Lower bounds from spin-reflection positivity for an open chain of 13 sites in the attractive Hubbard model

The 13 sites have one orbital each, and the 12 bonds are 1–2–…–13. The Hamiltonian is H = −t Σ hᵢⱼ + U Σ nᵢ↑nᵢ↓, where hᵢⱼ = Σσ (c†ᵢσ cⱼσ + h.c.) hops along a bond. Here t = 1 and U = −1, so energies are in units of t.

E(N) is the lowest energy of this finite lattice model with N electrons. We certify E(6) and its even neighbours.

Bounds are rounded outwards (lower ones down, upper ones up), unless marked ≈. Differences and percentages come from the printed numbers, and errors marked < are rounded up.

Every multiplet of 6 electrons has a state with three of each spin. Its amplitudes form a 286×286 matrix W, indexed by the up and down occupations a and b. H acts as L(W) = TW + WT + D∘W, where T is the one-body operator for three spinless fermions, ∘ multiplies entries and D(a, b) = −a·b. So D is minus a Gram matrix.

Replacing a Hermitian W by |W| can't raise that term and changes no other, so some lowest state has W₀ ⪰ 0 (Lieb). If W ≻ 0 and L(W) ⪰ eW, then E(6) tr(W₀W) = tr(W₀L(W)) ≥ e tr(W₀W). This matrix form of Barta's bound needs only 286×286 factorizations for 81,796 amplitudes. The one-electron levels are ±1.950, ±1.802, ±1.564, ±1.247, ±0.868, ±0.445 and 0. W = 1 has L(W) = 2T − 3, so the lowest three give e ≈ 2×(−5.316) − 3 = −13.632. The best determinant found gives −11.39408 and a converged Lanczos vector −11.54202. Errors below are measured from the latter, as shares of the correlation energy between the two, 0.14794.

The matrix exp(−βT) is a number-projected BCS state, and multiplying its entries by exp(−gD), a Gutzwiller factor, keeps it positive. With tr W² = 1 and δ = 10⁻⁷ added to the diagonal, the largest e and the Rayleigh quotient bracket E(6) (a dash is below −100):

β | g = 0 | g = 0.05 | g = 0.1 | g = 0.2 | g = 0.3
0.3 | [−12.6, −7.6] | [−12.6, −7.4] | [−12.7, −7.2] | [−12.7, −6.9] | [−12.8, −6.6]
0.5 | [−12.19, −9.3] | [−12.23, −9.1] | [−12.27, −9.0] | [−12.34, −8.6] | [−12.41, −8.3]
0.7 | [−11.97, −10.1] | [−12.00, −10.0] | [−12.04, −9.9] | [−12.11, −9.7] | [−12.19, −9.4]
1.5 | [–, −11.13] | [−36, −11.15] | [−16.7, −11.15] | [−11.75, −11.10] | [−11.81, −10.98]
3 | [–, −11.37] | [−50, −11.41] | [−26, −11.449] | [−16.9, −11.465] | [−15.8, −11.41]
10 | [–, −11.38] | [−72, −11.43] | [−64, −11.468] | [−46, −11.501] | [−35, −11.479]

The best lower bound here, at β = 1.5 and g = 0.2, errs by 141%, and the best upper bound, at β = 10 and g = 0.2, by 28%. The latter state's own lower bound is worse than that of W = 1. Lanczos vectors grown from W = 1 needn't be positive, so δ is tuned for their lower bounds.

steps | least eigenvalue of W | δ | E(6) ≥ | error | E(6) ≤ | error
4 | −0.04 | 0.1 | −12.38 | 566% | −10.017 | >1000%
8 | −0.02 | 0.1 | −11.85 | 208% | −11.321 | 149%
12 | −0.01 | 0.1 | −12.19 | 438% | −11.514 | 19%
16 | −0.001 | 0.03 | −12.27 | 492% | −11.5395 | 1.7%
24 | −6×10⁻⁵ | 0.001 | −11.65 | 73% | −11.54200 | 0.014%
32 | −2×10⁻⁶ | 10⁻⁴ | −11.5467 | 3.2% | −11.54202 | <0.007%

After 80 Lanczos steps, W's eigenvalues begin 0.965, 0.149, 0.112, 0.093 and 0.079, and six of the 286 are below 10⁻⁷. With δ = 10⁻⁷ it proves −11.54203 ≤ E(6) ≤ −11.54202, in 0.2 s. Other sectors go the same way.

N | size of W | free electrons | E(N) ≥ | E(N) ≤ | E(N) − E(N − 2)
2 | 13 | −3.900 | −4.0788 | −4.0787 | –
4 | 78 | −7.504 | −7.9808 | −7.9807 | [−3.9021, −3.9019]
6 | 286 | −10.632 | −11.5421 | −11.5420 | [−3.5614, −3.5612]
8 | 715 | −13.126 | −14.6088 | −14.6087 | [−3.0668, −3.0666]
10 | 1287 | −14.862 | −17.0554 | −17.0553 | [−2.4467, −2.4465]

So at N = 6 the next pair costs 0.4944 to 0.4948 more than the last, against 0.634 for free electrons.